Random springs in a harmonic simple orthorhombic lattice: the zero-point energy

Atoms of mass 1 on the infinite simple orthorhombic lattice have one displacement x each. A site has 2 a-axis bonds, 2 b-axis bonds and 2 c-axis bonds. A bond costs ½K(x_i − x_j)², with K = 4 (a-axis), 2 (b-axis) and 1 (c-axis), and each site has a tether 4x². Independently, with probability 1/2, each a-axis bond has its stiffness multiplied by 1/9.
Bound the quantum ground-state energy per atom, e, with ħ = 1.

Bounds and ranges, including those in percent, are rounded outwards (lower ends down, upper ends up). Gaps and other percentages come from the printed bounds.

Let ξ = 1 or 1/9 be the factor on an a-axis bond's stiffness, so that ξ_k = ⟨ξᵏ⟩ = 5/9, 41/81, 365/729, 3281/6561. With D the force-constant matrix in mass-weighted coordinates, e = ½ tr √D per atom. This is 2.318127 to 2.318128 if every ξ = 1, and 1.917632 to 1.917633 if every ξ = 1/9. It is jointly concave in the ξ's and, as a trace norm, jointly convex in their square roots. By Jensen's inequality, the uniform crystal with ξ = 5/9 gives e ≤ 2.1310, and that with ξ = 4/9 = ⟨√ξ⟩² gives e ≥ 2.0804. Raising one ξ lowers D^(−1/2), and with it the slope of e in any other, so e is also concave in the probability. Two pure domains thus give e ≥ 1/2 × 2.318127 + 1/2 × 1.917632 ≥ 2.1178.

At most μ₀ = 1 mode per atom can have ω > 0. The moments μ_k = tr Dᵏ per atom are sums over closed walks on the springs. Staying on one has the weight K(1/m_i + 1/m_j), and stepping to another at the same atom ±K/m (a tether is a spring with one end fixed). Using one a-axis bond j times brings a factor ξ_j:
μ₁ = 14 + 8ξ₁ = 166/9
μ₂ = 206 + 224ξ₁ + 64ξ₂ + 32ξ₁² = 30190/81
μ₃ = 3164 + 4944ξ₁ + 2688ξ₂ + 1344ξ₁² + 512ξ₃ + 768ξ₁ξ₂ = 5947468/729
μ₄ = 50374 + 101248ξ₁ + 77824ξ₂ + 40832ξ₁² + 28672ξ₃ + 43008ξ₁ξ₂ + 4096ξ₄ + 8192ξ₁ξ₃ + 4608ξ₂² + 1024ξ₁²ξ₂ ≈ 190735.2

Now 2e sums ω over the modes, and μ_k sums ω²ᵏ. By Hölder's inequality, e ≤ ½√(μ₀μ₁) ≤ 2.1474 and e ≥ ½√(μ₁³/μ₂) ≥ 2.0515. Polynomials that are nonnegative for ω ≥ 0 and have no odd power beyond ω, summed over the modes, do better:
(ω − 4)²(ω − 5)²(ω² + 18ω + 101) = ω⁶ − 102ω⁴ + 6141ω² − 29160ω + 40400 ≥ 0, so 58320e ≤ 40400μ₀ + 6141μ₁ − 102μ₂ + μ₃, or e ≤ 2.1230.
ω(ω − 4)²(ω − 5)²(101ω³ + 1818ω² + 11821ω + 29160) = 101ω⁸ − 8682ω⁶ + 291381ω⁴ − 5769200ω² + 11664000ω ≥ 0, so 23328000e ≥ 5769200μ₁ − 291381μ₂ + 8682μ₃ − 101μ₄, or e ≥ 2.1165.

Such polynomials with n double roots need the moments up to μ_2n, and the best roots are Gauss nodes. The moments are exact, from an expansion in the fluctuations of ξ with the listed number of terms.
n | μ_2n/μ_(2n−1) | terms | e ≥ | e ≤ | gap/upper bound | seconds from n − 1 to n
2 | 23.4 | 76 | 2.1171 | 2.1227 | 0.26% | 0.004
3 | 25.6 | 448 | 2.12148 | 2.12196 | 0.023% | 0.008
4 | 27.1 | 2484 | 2.121864 | 2.121910 | 0.0022% | 0.02
5 | 28.1 | 13372 | 2.121902 | 2.121907 | 0.00024% | 0.1
In all, 2.121902 ≤ e ≤ 2.121907.

The random mixture lies 0.189% to 0.191% above two pure domains. At other probabilities, with n = 7:
probability | μ₁ | μ₂ | e ≥ | e ≤ | excess over domains
0.1 | 958/45 | 494.33 | 2.279530 | 2.279531 | 0.063% to 0.064%
0.25 | 182/9 | 4030/9 | 2.221027 | 2.221028 | 0.136% to 0.137%
0.75 | 50/3 | 8122/27 | 2.020773 | 2.020774 | 0.149% to 0.150%
0.9 | 15.6 | 58318/225 | 1.959129 | 1.959130 | 0.073% to 0.074%